Bosons with frustrated hopping on the stacked triangular lattice at fixed chemical potential: moment bootstrap

Each site of the infinite stacked triangular lattice (triangular layers directly above one another) holds any number of bosons, n = b†b. A site has 6 in-plane bonds and 2 interlayer bonds.
H = Σ_in-plane (b_i†b_j + h.c.) + ¼ Σ_interlayer (b_i†b_j + h.c.) + 10 Σ n_i(n_i − 1) − 8 Σ n_i.
Bound e, the lowest energy per site over all particle numbers.

Bounds and proved ranges are rounded outwards (lower ends down, upper ends up). Gaps come from the rounded bounds.

For a first lower bound, dropping (b_i + b_j)†(b_i + b_j) ≥ 0 from every bond leaves 10n(n − 1) − (29/2)n on each site. For n = 0, 1, 2, … this convex function starts 0, −29/2, −9, 33/2, so e ≥ −29/2.

Trial states give the upper bounds −8 from the number state n = 1; −8.211 from a product of clusters of 4 sites.

The bootstrap works with the moments of a large periodic lattice's ground state, which stays a ground state when averaged over the space group, complex conjugation and the global phase. Let 1 be a neighbour of site 0 across an in-plane bond and 2 be a neighbour across an interlayer bond, and average over the choices. Then
e = −8⟨n⟩ + 10⟨b†²b²⟩ + 6⟨b₀†b₁⟩ + ½⟨b₀†b₂⟩.
Minimizing this under constraints that the ground state obeys gives a lower bound. For any operators O, the matrix ⟨O†O′⟩ is positive (positivity), and ⟨[H, O]⟩ = 0 (stationarity). As no O can lower the energy, the matrix G(O, O′) = ½⟨O†[H, O′] + O′†[H, O]⟩ is positive too (stability). For example,
G(b, b) = 8⟨n⟩ − 20⟨b†²b²⟩ − 6⟨b₀†b₁⟩ − ½⟨b₀†b₂⟩
G(b†, b†) = −8 + 32⟨n⟩ + 20⟨b†²b²⟩ + 6⟨b₀†b₁⟩ + ½⟨b₀†b₂⟩
G(n, n) = −6⟨b₀†b₁⟩ − ½⟨b₀†b₂⟩
G(b², b²) = −4⟨b†²b²⟩ − 40⟨b†³b³⟩ − 12⟨b₀†²b₀b₁⟩ − ⟨b₀†²b₀b₂⟩
G(b†b², b†b²) = −12⟨b†²b²⟩ − 52⟨b†³b³⟩ − 20⟨b†⁴b⁴⟩ − 12⟨b₀†²b₀b₁⟩ − ⟨b₀†²b₀b₂⟩ − 6⟨b₀†³b₀²b₁⟩ − ½⟨b₀†³b₀²b₂⟩
G(b†², b†²) = 8 + 256⟨n⟩ + 244⟨b†²b²⟩ + 40⟨b†³b³⟩ + 24⟨b₀†b₁⟩ + 2⟨b₀†b₂⟩ + 12⟨b₀†²b₀b₁⟩ + ⟨b₀†²b₀b₂⟩
G(b, b†b²) = −12⟨b†²b²⟩ − 20⟨b†³b³⟩ − 6⟨b₀†²b₀b₁⟩ − ½⟨b₀†²b₀b₂⟩

The first rung is positivity for the operators 1, b₀², b₀³, and b, b† and n on site 0 and its 8 neighbours. Later rungs add stationarity and stability, which grow with the moments in use, and these groups of operators with their adjoints (not counting any that the first rung has):
hops (16 operators): b_i†b_j, n_j on bonds at site 0
cubics (82 operators): b_i, n_i b_i, n_i b_j, b_i†b_j² on the hops' bonds
pairs (33 operators): b_i², b_i b_j there
quartics (49 operators): b_i†²b_i², b_i†²b_i b_j, n_i n_j there
integers: ⟨O†(n₀ − m)(n₀ − m − 1)O′⟩ is positive, for m = 0…3 and O of degree 2 or less
Each dual certificate is checked in interval arithmetic. Its residual is controlled by a priori bounds ⟨b†ᵏbᵏ⟩ ≤ 1.8, 1.3, 0.63, 0.46, … for k = 1, 2, …, which follow from G(bᵏ, bᵏ) ≥ 0.

Each row keeps the earlier constraints. Where there was a choice, the first column shows the gap that each candidate would leave, and the best was taken. Gaps to −8.211 are relative to the size of the best trial state's hopping energy, which is 0.391.
gap if added | added | moments | largest matrix | e ≥ | gap | seconds (other candidates excluded)
– | first rung | 15 | 10 | −11.557 | 856% | 0.04
– | stationarity and stability | 27 | 10 | −11.557 | 856% | 0.04
hops 302%, cubics 279%, pairs 856%, quartics 786%, integers 841% | cubics | 130 | 50 | −9.301 | 279% | 0.2
hops 180%, pairs 270%, quartics 183%, integers 158% | integers | 208 | 50 | −8.827 | 158% | 0.4
hops 149%*, pairs 158%*, quartics 156% | hops | 288 | 50 | −8.793 | 149%* | 2
pairs 149%*, quartics 130% | quartics | 1059 | 75 | −8.721 | 130% | 9
– | pairs | 1059 | 75 | −8.720 | 130% | 9
The last rung has 67 stationarity equations. Its gap is 274% without stability, 149%* without quartics, 148% without hops, 148% without cubics, 132% without stationarity, 131% without integers and still 130% without pairs. An asterisk means that the solver stalled short of the optimum, and the entry is the best that was certified with those constraints or some of them.

Some optimal moments of the first and last rungs follow. They are uncertified, and quantities at an optimum use their unrounded values. Extremizing a moment on the last rung, with the energy held below the best trial state's, proves a range for it. A dash marks a first-rung moment that isn't in e, or a range that wasn't calculated.
moment | first rung | last rung | proved range
⟨n⟩ | 1.08 | 0.99 | 0.89 to 1.06
⟨b†²b²⟩ | 0.08 | 0.08 | 0.02 to 0.16
⟨b₀†b₁⟩ | −0.54 | −0.23 | −0.27 to −0.08
⟨b₀†b₂⟩ | −1.075 | −0.253 | –
⟨n₀n₁⟩ | – | 0.975 | –
⟨b†³b³⟩ | – | 0.001 | –
At the last optimum, G(b, b†b²)² ≤ G(b, b) G(b†b², b†b²) reads 0.155² ≤ 7.97 × 0.594. The bounds leave open whether the density is exactly 1. In all, −8.720 ≤ e ≤ −8.211. Fitted to the last rung's moments, the operator A ≈ b₀ + 0.11n₀b₀ + 0.097 Σ_in-plane b_j − 0.26 Σ_interlayer b_j + 0.047n₀ Σ_in-plane b_j − 0.059n₀ Σ_interlayer b_j + 1.5 Σ_in-plane n_j b_j − 0.28 Σ_interlayer n_j b_j has ⟨A†A⟩ = 7.6×10⁻⁶ before rounding, against 0.99 for its first term alone, so its square is a nearly tight constraint.

With stationarity, stability, cubics, integers and hops added, at other chemical potentials (leaving out 2, where the solver stalled):
coefficient of Σ n | e ≥ | trial state's e | ⟨n⟩
−3 | −3.85 | −3.23 | 0.62 to 1.03
−13 | −13.99 | −13.19 | 0.94 to 1.39
−18 | −20.76 | −19.29 | 1.09 to 1.83